Which operators carry a lower bound: one C–C σ bond and one C–O σ bond of 1,2-dioxetane

1,2-dioxetane (C₂H₄O₂, SMILES C1COO1, with its heavy atoms numbered from the left). Bond lengths in Å: C1–C2 1.52; C1–O4 1.44. We keep 4 electrons in 4 atom-centred combinations of RHF/6-31G* orbitals, and freeze the other 28. They are 1 = sp(C1→O4), 2 = sp(O4→C1), 3 = sp(C1→C2), 4 = sp(C2→C1).

Let a_p and b_p remove an up and a down electron from orbital p, and E_pq = a_p†a_q + b_p†b_q. Then H = Σ h_pq E_pq + ½ Σ (pq|rs) (E_pq E_rs − δ_qr E_ps) is defined by these rounded integrals, with h_pq = h_qp and (pq|rs) = (qp|rs) = (rs|pq). Any others are set to zero. That can drop small repulsion integrals, apart from their mean field, which we add to h. With that and the rounding, this H is only a model of the active space. Energies are in millihartree.
h11 = −1953, h22 = −2192, h33 = −1952, h44 = −1667, h12 = −504, h13 = −162, h14 = −93, h23 = −98, h24 = −26, h34 = −471
(11|11) = 754, (11|22) = 524, (11|33) = 632, (11|44) = 374, (22|22) = 1046, (22|33) = 390, (22|44) = 296, (33|33) = 803, (33|44) = 497, (44|44) = 805
(12|12) = 17, (13|13) = 61, (14|14) = 3, (23|23) = 2, (34|34) = 16
(11|12) = 31, (11|13) = 39, (11|14) = 9, (11|23) = 4, (11|34) = −3, (22|12) = 19, (22|13) = 44, (22|14) = 8, (22|23) = −13, (22|24) = 3, (22|34) = 2, (33|12) = 3, (33|13) = 29, (33|14) = 4, (33|23) = 5, (33|34) = 25, (44|12) = 5, (44|13) = 28, (44|14) = −12, (44|23) = 3, (44|34) = 25
(12|13) = 10, (12|23) = 2, (13|14) = −2, (13|23) = −3, (13|34) = 5

E₀ is the lowest energy of this finite-basis H for N↑ = 2 up and N↓ = 2 down electrons. Write u_p = a_p†a_p and d_p = b_p†b_p for the occupations. ⟨H⟩ is linear in the moments, the expectation values of normal-ordered products, which make up the reduced density matrices (RDMs). As H is real, we can take the state to be real, so that a product and its adjoint have the same moment. We also average every state over exchanging up and down, so that ⟨d1⟩ = ⟨u1⟩ and so on. Minimizing ⟨H⟩ over all values of the moments that meet a chosen set of necessary conditions is a semidefinite program, and gives a lower bound (the variational 2-RDM method, or bootstrap).

The N-representability conditions that we impose are:
- Sum rules: ⟨(N↑ − 2)X⟩ = ⟨(N↓ − 2)X⟩ = 0, where X is 1, a_p†a_q or b_p†b_q.
- Box bounds: a product of occupations has a moment between 0 and 1, and any other moment is within ±0.5.
- ⟨A†A⟩ ≥ 0 for each single operator A that is a product of one or two creators or annihilators.
- The square O†O has ⟨O†O⟩ ≥ 0 for every real combination O of the operators in a chosen basis, so that their moment matrix ⟨A†B⟩ is positive semidefinite. It has a block for each way of changing N↑ and N↓, up to exchanging them: a†a (with b†b and 1), a†b, aa, ba, a†a†, a†b†, a and a†. Complete blocks give the P (pair), Q (hole pair) and G (particle–hole) conditions.

This H is small enough to diagonalize, so we do that first. To make a trial state, we take the main kets of the exact lowest state, and optimize and round their amplitudes. This trial state, which we don't normalize, gives an upper bound. In its kets, pq creates the singlet pair a_p†b_q† + a_q†b_p†, and pp creates a_p†b_p†.
ψ = 100|22 34⟩ + 88|22 33⟩ + 87|12 34⟩ + 80|22 44⟩ + 74|12 44⟩ + 71|12 33⟩ + 50|11 34⟩ + 45|11 44⟩ + 39|11 33⟩ − 5|24 33⟩ − 3|11 22⟩ − 3|11 23⟩ − 3|11 24⟩ + 3|13 24⟩ − 3|14 33⟩ + 2|23 44⟩
Its energy is U ≈ −6629.593, and its correlation energy, counted from the determinant of its most occupied natural orbitals, is 31. The orbitals hold 0.72, 1.27, 1.00 and 1.00 electrons, each rounded separately. By the gap we mean U minus the lower bound, and by a gain or loss a rise or fall of the lower bound. We also use E₀ to judge our progress and decide when to stop.

We start with all 101 operators in the basis. The bound is then −6630.709, and the gap is 1.116. Adding the T1 and T2 conditions as well, ⟨O†O + OO†⟩ ≥ 0 for every cubic O, would leave 0.239. The question is which of our operators the bound needs, if we let the gap grow to a limit of about 6.7. Choices are made before rounding, and ties or very near ties are broken arbitrarily. Gains, losses and computed bounds follow from the rounded gaps, so a very small gain or loss shows as zero. Moments, matrix entries, weights and other diagnostics are each rounded from unrounded values, so they can disagree in the last digits, or show as zero when small. Numbers are computed in floating point unless they are called proved. Proved bounds are rounded outwards, and the windows between them come from the printed numbers, as do percentages. By the minimizer we mean the optimal moments, taken near their analytic centre if they aren't unique.

Leaving aside the smallest blocks:
block | operators | gap without it | gap with no other block
a†a | 33 | 24.39 | 8.21
a†b | 16 | 3.35 | 161.1
aa | 6 | 1.116 | 1011
ba | 16 | 1.677 | 836
a†a† | 6 | 1.116 | 1011
a†b† | 16 | 1.921 | 566

The dual solution is a certificate: it writes ⟨H⟩ as the bound plus nonnegative terms, such as weighted squares. A term's slack is its value in ψ, so the slacks add up to the gap and show where the bound, or ψ, falls short. In a tight certificate, an operator's square can therefore have a large weight only if the operator nearly annihilates ψ. A certificate's split into squares isn't unique, so squares that we quote in different places can come from different splits.

These are some of the certificate's main squares:
weight | operator | slack
757 | d4 + 0.51 u4 + 0.5 d3 − 1.25 + … | 0.14
627 | u2 − 0.61 a2†a1 + 0.58 d2 − 1.05 + … | 0.12
542 | u3 + 0.55 u4 + 0.24 a4†a3 − 0.76 + … | 0.18
354 | d3 − 0.53 u4 + 0.51 b4†b3 − 0.41 b3†b4 + … | 0.11
289 | d2 − 0.8 b2†b1 + 0.33 b1†b2 − 0.37 + … | 0.05
199 | u4 + 0.54 a3†a4 − 0.47 a4†a3 − 0.51 + … | 0.03
186 | b4a3 − 0.96 b3a4 + 0.15 b1a2 − 0.11 b1a1 + … | 0.06
139 | a3†b3 + 0.9 a4†b3 − 0.63 a3†b4 − 0.29 a4†b4 + … | 0.03
The operator u2 − 1.3 a2†a1 takes an electron from the antibonding combination of sp(O4→C1) and sp(C1→O4), φ2 − 1.3φ1 (where φ_p is orbital p), which holds only 0.009 up electrons. So its square averages to only 0.023 in ψ, against 0.64 for u2 alone.
The operator d3 − b3†b4 takes an electron from the antibonding combination of sp(C1→C2) and sp(C2→C1), φ3 − φ4, which holds only 0.008 down electrons. So its square averages to only 0.016 in ψ, against 0.50 for d3 alone.
The operator d2 − 1.3 b2†b1 takes an electron from the antibonding combination of sp(O4→C1) and sp(C1→O4), φ2 − 1.3φ1, which holds only 0.009 down electrons. So its square averages to only 0.023 in ψ, against 0.64 for d2 alone.

We first remove the whole of blocks aa, a and a†, which leaves a gap of 1.116. We then try removing each operator in turn, and drop u1, a4†a1, d1, a1†b3, a2†b3, a2†b4, a3†b1, a4†b1, b2a1, a1†a4†, a2†a3†, a2†a4†, a1†b4†, a2†b3†, a2†b4† and a4†b1†, which add little. That leaves a gap of 1.149. From here we remove one operator at a time. Removing an operator is like adding an infinite ε to its diagonal entry in the moment matrix. As ε grows, the bound falls at the rate Z, the operator's diagonal entry in the certificate's Gram matrix. But Z shrinks as other operators take over, at first over the range r = −Z/(dZ/dε). So Zr is a rough guide to the loss. It is usually too low, and far too low if the others can't take over fully. One extra solve gives Z and r for every operator, from the interior-point solver's Hessian on the central path at a barrier weight of gap/200. The first time, we try every removal by solving again. After that we try the four with the least Zr, five at random, and those that lost least when last tried. We take the one that loses least, and the tables show it with a random sample of the others that we tried.

Next we remove these, with the gap after each: b1†b2 → 1.152; a3†b1† → 1.159; b2a4 → 1.167; b2a3 → 1.173; a3†a2 → 1.182; a3†b2 → 1.193; a4†b3† → 1.202.

With 64 operators left, the gap is 1.202. We try 9 removals, and show 6.
operator | Z | r | Zr | loss
b4†b2 | 57 | 0.0032 | 0.18 | 0.293
a1†b1 | 86 | 0.00018 | 0.015 | 0.016
b1a3 | 4.3 | 0.0037 | 0.016 | 0.018
b1a4 | 3.5 | 0.0041 | 0.014 | 0.017
b4a4 | 39 | 0.00039 | 0.015 | 0.029
a1†a2† | 559 | 0.00026 | 0.15 | 0.182
We remove a1†b1, which flips the spin in sp(C1→O4).
The new minimizer has ⟨a1†b3†b1a3⟩ = −0.010 (−0.005 in ψ; coefficient 122 in ⟨H⟩, counting every term with this moment). For A = a1†b1, B = a4†b3, C = a1†b2 and D = a3†b3,
⟨A†A⟩ = ⟨u1⟩ − ⟨u1d1⟩ = 0.27094
⟨A†B⟩ = −⟨a1†b3†b1a4⟩ = 0.00026, ⟨B†B⟩ = ⟨u3⟩ − ⟨u3d4⟩ = 0.20581
⟨A†C⟩ = ⟨a1†a2⟩ − ⟨d1a1†a2⟩ = 0.31501, ⟨B†C⟩ = −⟨a1†b3†b2a4⟩ = 0.00639, ⟨C†C⟩ = ⟨u2⟩ − ⟨u1d2⟩ = 0.36702
⟨A†D⟩ = −⟨a1†b3†b1a3⟩ = 0.00950, ⟨B†D⟩ = −⟨d3a3†a4⟩ = −0.24521, ⟨C†D⟩ = −⟨a1†b3†b2a3⟩ = 0.00264, ⟨D†D⟩ = ⟨u3⟩ − ⟨u3d3⟩ = 0.29336
So O = A − 0.87B − 0.84C − 0.75D has ⟨O†O⟩ = −0.00055, against 0.0011 in ψ.

With 63 operators left, the gap is 1.218. We try 10 removals, and show 8.
operator | Z | r | Zr | loss
a2†a4 | 54 | 0.0019 | 0.10 | 0.189
a3†b3 | 157 | 0.00019 | 0.030 | 0.091
b1a3 | 4.5 | 0.0047 | 0.021 | 0.023
b1a4 | 3.6 | 0.0050 | 0.018 | 0.018
b4a4 | 34 | 0.00044 | 0.015 | 0.038
a1†a3† | 0.54 | 0.091 | 0.049 | 0.065
a1†b3† | 0.24 | 0.077 | 0.018 | 0.019
a2†b1† | 59 | 0.00024 | 0.014 | 0.018
We remove b1a4, which takes a pair from sp(C1→O4) and sp(C2→C1).

Next we remove these, with the gap after each: a4†b2 → 1.249; b4a2 → 1.262.

With 60 operators left, the gap is 1.262. We try 13 removals, and show 7.
operator | Z | r | Zr | loss
b2†b4 | 30 | 0.0018 | 0.054 | 0.219
b4a1 | 3.5 | 0.0054 | 0.019 | 0.029
b3a2 | 1.9 | 0.0079 | 0.015 | 0.019
b4a4 | 32 | 0.00040 | 0.013 | 0.023
a1†b2† | 215 | 0.00052 | 0.11 | 0.060
a2†b1† | 58 | 0.00029 | 0.017 | 0.027
a3†b4† | 147 | 0.00055 | 0.081 | 0.687
We remove b3a2, which takes a pair from sp(O4→C1) and sp(C1→C2).

Next we remove b4a4, which leaves a gap of 1.302.

With 58 operators left, the gap is 1.302. We try 10 removals, and show 5.
operator | Z | r | Zr | loss
a1†a2 | 169 | 0.014 | 2.4 | 2.37
a4†a3 | 82 | 0.00027 | 0.022 | 0.118
d4 | 873 | 0.00014 | 0.12 | 0.749
b2a2 | 17 | 0.00091 | 0.015 | 0.021
a2†b1† | 46 | 0.00036 | 0.017 | 0.028
We remove b2a2, which takes a pair from sp(O4→C1).

With 57 operators left, the gap is 1.323. We try 10 removals, and show 6.
operator | Z | r | Zr | loss
u2 | 1238 | 0.0028 | 3.5 | 2.09
a4†a3 | 84 | 0.00026 | 0.022 | 0.117
b4a1 | 4.0 | 0.0060 | 0.024 | 0.028
b4a3 | 87 | 0.00039 | 0.034 | 0.017
a3†a4† | 56 | 0.00049 | 0.027 | 0.191
a2†b1† | 47 | 0.00033 | 0.016 | 0.031
We remove b4a3, which takes a pair from sp(C1→C2) and sp(C2→C1).
The new minimizer has ⟨a3†b4†b3a4⟩ = 0.293433 (0.2912 in ψ; coefficient 32 in ⟨H⟩), ⟨u1d3⟩ = 0.172, ⟨u1d4⟩ = 0.189, ⟨u3d4⟩ = 0.293691, ⟨d4a1†a3⟩ = 0.00391, ⟨d3a1†a4⟩ = −0.00042, ⟨a1†b3†b1a4⟩ = 0.000, ⟨a1†b3†b4a3⟩ = 0.00642 and ⟨a1†b4†b3a4⟩ = −0.00407. For O = b4a3 − b3a4 − 0.04 b4a1 + 0.04 b1a3,
⟨O†O⟩ = 2⟨u3d4⟩ + 0.0016⟨u1d4⟩ + 0.0016⟨u1d3⟩ − 2⟨a3†b4†b3a4⟩ − 0.08⟨d4a1†a3⟩ + 0.08⟨d3a1†a4⟩ + 0.08⟨a1†b4†b3a4⟩ − 0.08⟨a1†b3†b4a3⟩ − 0.0032⟨a1†b3†b1a4⟩ = 0.587960 (diagonal) − 0.588052 (cross terms) = −0.000092, against 0.00043 in ψ.

Next we remove these, with the gap after each: b4a1 → 1.353; a1†b3† → 1.380.

With 54 operators left, the gap is 1.380. We try 10 removals, and show 6.
operator | Z | r | Zr | loss
a3†a4 | 92 | 0.00019 | 0.017 | 0.145
b2†b3 | 22 | 0.0013 | 0.029 | 0.062
b2†b4 | 33 | 0.0026 | 0.086 | 0.291
a1†b1† | 48 | 0.0015 | 0.072 | 0.527
a1†b2† | 186 | 0.00066 | 0.12 | 0.383
a4†b2† | 3.8 | 0.0058 | 0.022 | 0.036
We remove a4†b2†, which puts a pair into sp(O4→C1) and sp(C2→C1).
The new minimizer has ⟨d2a2†a4⟩ = −0.0088 (−0.0068 in ψ; coefficient 12 in ⟨H⟩) and ⟨d2a2†a3⟩ = 0.0055 (0.0072 in ψ; coefficient −52 in ⟨H⟩). For A = a2†b2†, B = a1†b2†, C = a3†b2† and D = a4†b2†,
⟨A†A⟩ = 1 − 2⟨u2⟩ + ⟨u2d2⟩ = 0.09035
⟨A†B⟩ = −⟨a1†a2⟩ + ⟨d2a1†a2⟩ = −0.15628, ⟨B†B⟩ = 1 − ⟨u1⟩ − ⟨u2⟩ + ⟨u1d2⟩ = 0.27117
⟨A†C⟩ = −⟨a2†a3⟩ + ⟨d2a2†a3⟩ = −0.00243, ⟨B†C⟩ = −⟨a1†a3⟩ + ⟨d2a1†a3⟩ = −0.00614, ⟨C†C⟩ = 1 − ⟨u2⟩ − ⟨u3⟩ + ⟨u2d3⟩ = 0.1893
⟨A†D⟩ = −⟨a2†a4⟩ + ⟨d2a2†a4⟩ = 0.00561, ⟨B†D⟩ = −⟨a1†a4⟩ + ⟨d2a1†a4⟩ = −0.00225, ⟨C†D⟩ = −⟨a3†a4⟩ + ⟨d2a3†a4⟩ = −0.1775, ⟨D†D⟩ = 1 − ⟨u2⟩ − ⟨u4⟩ + ⟨u2d4⟩ = 0.1727
So O = A + 0.58B + 0.23C + 0.2D has ⟨O†O⟩ = −0.00016, against 0.00031 in ψ.

With 53 operators left, the gap is 1.416. We try 11 removals, and show 8.
operator | Z | r | Zr | loss
a3†a4 | 98 | 0.00017 | 0.017 | 0.185
a4†a2 | 19 | 0.0092 | 0.17 | 0.439
a4†a3 | 100 | 0.00016 | 0.016 | 0.183
a3†b4 | 123 | 0.00081 | 0.10 | 0.449
b3a1 | 0.54 | 0.086 | 0.046 | 0.071
b1a3 | 0.34 | 0.10 | 0.034 | 0.047
a2†b1† | 107 | 0.00032 | 0.034 | 0.078
a3†b2† | 0.52 | 0.076 | 0.040 | 0.049
We remove b1a3, which takes a pair from sp(C1→O4) and sp(C1→C2).

With 52 operators left, the gap is 1.463. We try 13 removals, and show 7.
operator | Z | r | Zr | loss
a1†a4 | 18 | 0.0034 | 0.061 | 3.19
u3 | 400 | 0.00013 | 0.052 | 0.234
a3†a4 | 99 | 0.00017 | 0.017 | 0.208
b2†b3 | 26 | 0.0013 | 0.034 | 0.064
a1†b4 | 0.26 | 0.19 | 0.049 | 0.081
a2†b1† | 104 | 0.00033 | 0.034 | 0.081
a3†b2† | 0.50 | 0.074 | 0.037 | 0.046
We remove a3†b2†, which puts a pair into sp(O4→C1) and sp(C1→C2).
The new minimizer has this moment matrix. For A = a1†b2†, B = a2†b2†, C = a2†b1† and D = a3†b2†,
⟨A†A⟩ = 1 − ⟨u1⟩ − ⟨u2⟩ + ⟨u1d2⟩ = 0.271083
⟨A†B⟩ = −⟨a1†a2⟩ + ⟨d2a1†a2⟩ = −0.156193, ⟨B†B⟩ = 1 − 2⟨u2⟩ + ⟨u2d2⟩ = 0.09022
⟨A†C⟩ = ⟨a1†b2†b1a2⟩ = 0.270851, ⟨B†C⟩ = −⟨a1†a2⟩ + ⟨d2a1†a2⟩ = −0.15619, ⟨C†C⟩ = 1 − ⟨u1⟩ − ⟨u2⟩ + ⟨u1d2⟩ = 0.27108
⟨A†D⟩ = −⟨a1†a3⟩ + ⟨d2a1†a3⟩ = −0.00672, ⟨B†D⟩ = −⟨a2†a3⟩ + ⟨d2a2†a3⟩ = −0.0025, ⟨C†D⟩ = ⟨a1†b2†b3a2⟩ = 0.0025, ⟨D†D⟩ = 1 − ⟨u2⟩ − ⟨u3⟩ + ⟨u2d3⟩ = 0.189
So O = A + 0.72B − 0.58C + 0.05D has ⟨O†O⟩ = −0.00014, against 0.00048 in ψ.

Next we remove b2†b3, which leaves a gap of 1.571.

With 50 operators left, the gap is 1.571. We try 11 removals, and show 7.
operator | Z | r | Zr | loss
a3†a1 | 40 | 0.0062 | 0.25 | 0.877
a4†a3 | 92 | 0.00020 | 0.018 | 0.167
a1†b4 | 0.24 | 0.18 | 0.043 | 0.069
b3a1 | 0.61 | 0.087 | 0.053 | 0.087
a3†a4† | 41 | 0.00083 | 0.034 | 0.440
a1†b2† | 106 | 0.00072 | 0.076 | 0.331
a2†b1† | 48 | 0.00041 | 0.020 | 0.051
We remove a2†b1†, which puts a pair into sp(C1→O4) and sp(O4→C1).
The new minimizer has ⟨a1†b2†b4a4⟩ = 0.008 (0.002 in ψ; coefficient 0 in ⟨H⟩) and ⟨a1†b2†b3a4⟩ = 0.0064 (0.0029 in ψ; coefficient 0 in ⟨H⟩). For A = a4†b4†, B = a2†b1†, C = a3†b4† and D = a1†b1†,
⟨A†A⟩ = 1 − 2⟨u4⟩ + ⟨u4d4⟩ = 0.20542
⟨A†B⟩ = ⟨a1†b2†b4a4⟩ = 0.00820, ⟨B†B⟩ = 1 − ⟨u1⟩ − ⟨u2⟩ + ⟨u1d2⟩ = 0.2712
⟨A†C⟩ = −⟨a3†a4⟩ + ⟨d4a3†a4⟩ = −0.24501, ⟨B†C⟩ = ⟨a1†b2†b3a4⟩ = 0.00639, ⟨C†C⟩ = 1 − ⟨u3⟩ − ⟨u4⟩ + ⟨u3d4⟩ = 0.2937
⟨A†D⟩ = ⟨a1†b1†b4a4⟩ = −0.00599, ⟨B†D⟩ = −⟨a1†a2⟩ + ⟨d1a1†a2⟩ = −0.31502, ⟨C†D⟩ = ⟨a1†b1†b4a3⟩ = −0.00942, ⟨D†D⟩ = 1 − 2⟨u1⟩ + ⟨u1d1⟩ = 0.3674
So O = A − 0.84B + 0.8C − 0.68D has ⟨O†O⟩ = −0.0012, against 0.0020 in ψ.

With 49 operators left, the gap is 1.622. We try 12 removals, and show 5.
operator | Z | r | Zr | loss
b1†b4 | 14 | 0.0048 | 0.067 | 3.57
a1†b4 | 0.28 | 0.19 | 0.053 | 0.089
a2†b1 | 116 | 0.00063 | 0.073 | 1.019
a3†b4 | 145 | 0.00095 | 0.14 | 0.752
a4†b4 | 43 | 0.0013 | 0.056 | 0.326
We remove a1†b4, which moves an electron from sp(C2→C1) to sp(C1→O4) and flips its spin.

With 48 operators left, the gap is 1.711. We try 12 removals, and show 8.
operator | Z | r | Zr | loss
u3 | 689 | 0.00022 | 0.15 | 0.430
a3†a4 | 103 | 0.00020 | 0.021 | 0.164
a4†a3 | 130 | 0.00014 | 0.018 | 0.152
b4†b1 | 43 | 0.0029 | 0.12 | 1.56
b3a1 | 0.69 | 0.088 | 0.061 | 0.099
a1†a3† | 0.72 | 0.13 | 0.094 | 0.132
a3†a4† | 42 | 0.00070 | 0.029 | 0.395
a4†b4† | 46 | 0.00080 | 0.037 | 0.287
We remove b3a1, which takes a pair from sp(C1→O4) and sp(C1→C2).

With 47 operators left, the gap is 1.810. We try 9 removals, and show 5.
operator | Z | r | Zr | loss
b2†b4 | 33 | 0.0033 | 0.11 | 0.409
a1†a3† | 0.80 | 0.13 | 0.10 | 0.125
a3†a4† | 40 | 0.00074 | 0.030 | 0.342
a3†b4† | 112 | 0.00070 | 0.078 | 0.897
a4†b4† | 45 | 0.00082 | 0.037 | 0.301
We remove a1†a3†, which puts a pair into sp(C1→O4) and sp(C1→C2).
The new minimizer has this moment matrix. For A = a1†a2† and B = a1†a3†,
⟨A†A⟩ = 1 − ⟨u1⟩ − ⟨u2⟩ + ⟨u1u2⟩ = 0.00026
⟨A†B⟩ = −⟨a2†a3⟩ + ⟨u1a2†a3⟩ = −0.0137, ⟨B†B⟩ = 1 − ⟨u1⟩ − ⟨u3⟩ + ⟨u1u3⟩ = 0.32
So O = A + 0.04B has ⟨O†O⟩ = −0.00032, against 0.00022 in ψ.

Next we remove these, with the gap after each: a4†a3 → 2.083; a3†a4† → 2.401; a1†a2† → 2.401; a4†b4 → 2.560.

With 42 operators left, the gap is 2.560. We try 8 removals, and show 7.
operator | Z | r | Zr | loss
a2†a3 | 85 | 0.0048 | 0.41 | 2.86
u4 | 895 | 0.00044 | 0.39 | 2.19
a2†b1 | 46 | 0.00060 | 0.028 | 0.82
a2†b2 | 72 | 0.00064 | 0.046 | 2.19
b1a2 | 23 | 0.0044 | 0.10 | 0.299
b3a4 | 25 | 0.0028 | 0.070 | 0.268
a4†b4† | 44 | 0.0013 | 0.057 | 0.325
We remove b3a4, which takes a pair from sp(C1→C2) and sp(C2→C1).
The new minimizer has ⟨a1†b1†b3a3⟩ = −0.0140 (−0.003 in ψ; coefficient 122 in ⟨H⟩), ⟨a1†b2†b3a3⟩ = 0.0091 (0.002 in ψ; coefficient −12 in ⟨H⟩), ⟨u1d1⟩ = 0.0914, ⟨u1d2⟩ = 0.272, ⟨u3d3⟩ = 0.2043, ⟨u3d4⟩ = 0.294, ⟨d1a1†a2⟩ = 0.1560, ⟨d3a3†a4⟩ = 0.2446, ⟨a1†b1†b4a3⟩ = −0.0098 and ⟨a1†b2†b4a3⟩ = 0.0113. For O = b1a1 + 0.9 b3a3 − 0.7 b3a4 − 0.6 b1a2,
⟨O†O⟩ = ⟨u1d1⟩ + 0.81⟨u3d3⟩ + 0.49⟨u3d4⟩ + 0.36⟨u1d2⟩ + 1.8⟨a1†b1†b3a3⟩ − 1.4⟨a1†b1†b4a3⟩ − 1.2⟨d1a1†a2⟩ − 1.26⟨d3a3†a4⟩ − 1.08⟨a1†b2†b3a3⟩ + 0.84⟨a1†b2†b4a3⟩ = 0.4989 (diagonal) − 0.5072 (cross terms) = −0.0083, against 0.0028 in ψ.

With 41 operators left, the gap is 2.828. We try 12 removals, and show 6.
operator | Z | r | Zr | loss
a1†b2 | 30 | 0.0017 | 0.051 | 0.25
a2†b1 | 38 | 0.00064 | 0.024 | 0.65
b1a1 | 86 | 0.00070 | 0.060 | 0.031
b1a2 | 29 | 0.0021 | 0.061 | 0.031
a3†b4† | 161 | 0.0010 | 0.16 | 0.50
a4†b4† | 57 | 0.0014 | 0.080 | 0.33
We remove b1a1, which takes a pair from sp(C1→O4). That makes the constant matter more: its loss rises from 2.30 to 4.83.
The new minimizer has ⟨a1†b1†b3a3⟩ = −0.0145 (−0.003 in ψ; coefficient 122 in ⟨H⟩), ⟨u1d1⟩ = 0.09116 (0.0923 in ψ), ⟨a1†b2†b3a3⟩ = 0.0092 (0.002 in ψ; coefficient −12 in ⟨H⟩), ⟨u1d2⟩ = 0.2716, ⟨u3d3⟩ = 0.204 and ⟨d1a1†a2⟩ = 0.15613. For O = b1a1 − 0.58 b1a2 + 0.1 b3a3,
⟨O†O⟩ = ⟨u1d1⟩ + 0.3364⟨u1d2⟩ + 0.01⟨u3d3⟩ − 1.16⟨d1a1†a2⟩ + 0.2⟨a1†b1†b3a3⟩ − 0.116⟨a1†b2†b3a3⟩ = 0.09116 + 0.09137 + 0.00204 − 0.18111 − 0.00290 − 0.00107 = −0.00051, against 0.0020 in ψ.

Next we remove these, with the gap after each: b1a2 → 2.859; b3a3 → 2.859; b2†b4 → 3.03; a1†b2 → 3.15; a3†b4 → 3.61.

With 35 operators left, the gap is 3.61. We try 13 removals, and show 5.
operator | Z | r | Zr | loss
u3 | 863 | 0.00061 | 0.53 | 1.50
d3 | 1018 | 0.00064 | 0.65 | 1.10
b4†b2 | 57 | 0.0058 | 0.33 | 0.84
a3†b4† | 241 | 0.0030 | 0.72 | 2.57
a4†b4† | 42 | 0.0045 | 0.19 | 1.42
We remove b4†b2, which moves an electron from sp(O4→C1) to sp(C2→C1).
The new minimizer has ⟨a1†b4†b2a3⟩ = 0.020 (0.004 in ψ; coefficient 0 in ⟨H⟩). For A = a3†a1, B = a4†a2, C = b3†b2 and D = b4†b2,
⟨A†A⟩ = ⟨u1⟩ − ⟨u1u3⟩ = 0.1858
⟨A†B⟩ = −⟨a1†a4†a3a2⟩ = −0.2409, ⟨B†B⟩ = ⟨u2⟩ − ⟨u2u4⟩ = 0.323
⟨A†C⟩ = ⟨a1†b3†b2a3⟩ = −0.0091, ⟨B†C⟩ = ⟨a2†b3†b2a4⟩ = 0.0042, ⟨C†C⟩ = ⟨u2⟩ − ⟨u2u3⟩ = 0.317
⟨A†D⟩ = ⟨a1†b4†b2a3⟩ = 0.0204, ⟨B†D⟩ = ⟨a2†b4†b2a4⟩ = 0, ⟨C†D⟩ = −⟨u2a3†a4⟩ = −0.3133, ⟨D†D⟩ = ⟨u2⟩ − ⟨u2u4⟩ = 0.323
So O = A + 0.7B − 0.7C − 0.7D has ⟨O†O⟩ = −0.0066, against 0.015 in ψ.

With 34 operators left, the gap is 4.45. We try 10 removals, and show 5.
operator | Z | r | Zr | loss
a3†a1 | 74 | 0.0079 | 0.58 | 5.41
a3†a4 | 70 | 0.0061 | 0.43 | 26.1
b1†b4 | 29 | 0.0058 | 0.17 | 3.83
a2†b1 | 74 | 0.00095 | 0.070 | 0.98
a4†b3 | 98 | 0.0021 | 0.21 | 1.07
We remove a2†b1, which moves an electron from sp(C1→O4) to sp(O4→C1) and flips its spin.

Next we remove a2†a4, which leaves a gap of 5.95.

Every removal that we try now would take the gap past our limit, so we stop. A check of all the removals shows that the cheapest, of d3, would raise it to 6.91. We end with these 32 operators, for which the bound is −6635.54 and the gap is 5.95:
Block a†a: all but u1, a2†a4, a3†a2, a4†a1, a4†a3, d1, b1†b2, b2†b3, b2†b4 and b4†b2
Block a†b: a2†b2, a3†b3, a4†b3
Block a†b†: a1†b1†, a1†b2†, a2†b2†, a3†b3†, a3†b4†, a4†b4†

Losses don't add. Two operators that can stand in for each other lose more together than the sum, and two that need each other lose less. We try a random 40 of the 384 pairs that share an orbital or a block. These are the three that lose most relative to the sum, the two that lose least, and two more at random:
A | B | without A | without B | without both
a2†a3 | a3†a4 | 6.79 | 25.7 | 33.9
a3†a1 | b4†b3 | 39.7 | 41.2 | 78.0
u4 | d3 | 28.1 | 0.96 | 63.8
u4 | d4 | 28.1 | 29.7 | 144.1
d2 | b3†b2 | 24.6 | 6.54 | 69.1
b3†b2 | a4†b3 | 6.54 | 1.04 | 6.54
a3†b3 | a3†b3† | 1.90 | 2.26 | 3.88

The sum-of-squares certificate for the conditions that we chose, rounded to rational numbers and verified in exact arithmetic, proves E₀ ≥ −6635.54. These are some of its main squares:
weight | operator | slack
1623 | d4 − 0.37 b4†b3 + 0.32 d3 − 0.9 + … | 0.9
1083 | u2 − 0.58 a2†a1 + 0.39 a1†a2 − 0.8 + … | 0.3
579 | u4 + 0.84 u3 + 0.36 a1†a3 − 0.79 + … | 0.5
535 | d3 + 0.53 b4†b3 − 0.45 b3†b4 − 0.6 + … | 0.5
314 | a1†b2† + 0.92 a2†b2† + 0.42 a1†b1† + … | 0.2
160 | a3†b4† + 0.74 a3†b3† + 0.47 a4†b4† + 0.07 a1†b1† + … | 0.3
The operator d4 − b4†b3 takes an electron from the antibonding combination of sp(C2→C1) and sp(C1→C2), φ4 − φ3, which holds only 0.008 down electrons. So its square averages to only 0.016 in ψ, against 0.50 for d4 alone.

With the trial state, we have proved −6635.54 ≤ E₀ ≤ −6629.59, a window of 5.95, or 19% of ψ's correlation energy. Our earlier diagonalization gave E₀ ≈ −6629.83, so the lower bound is off by 5.71 and the upper by 0.24.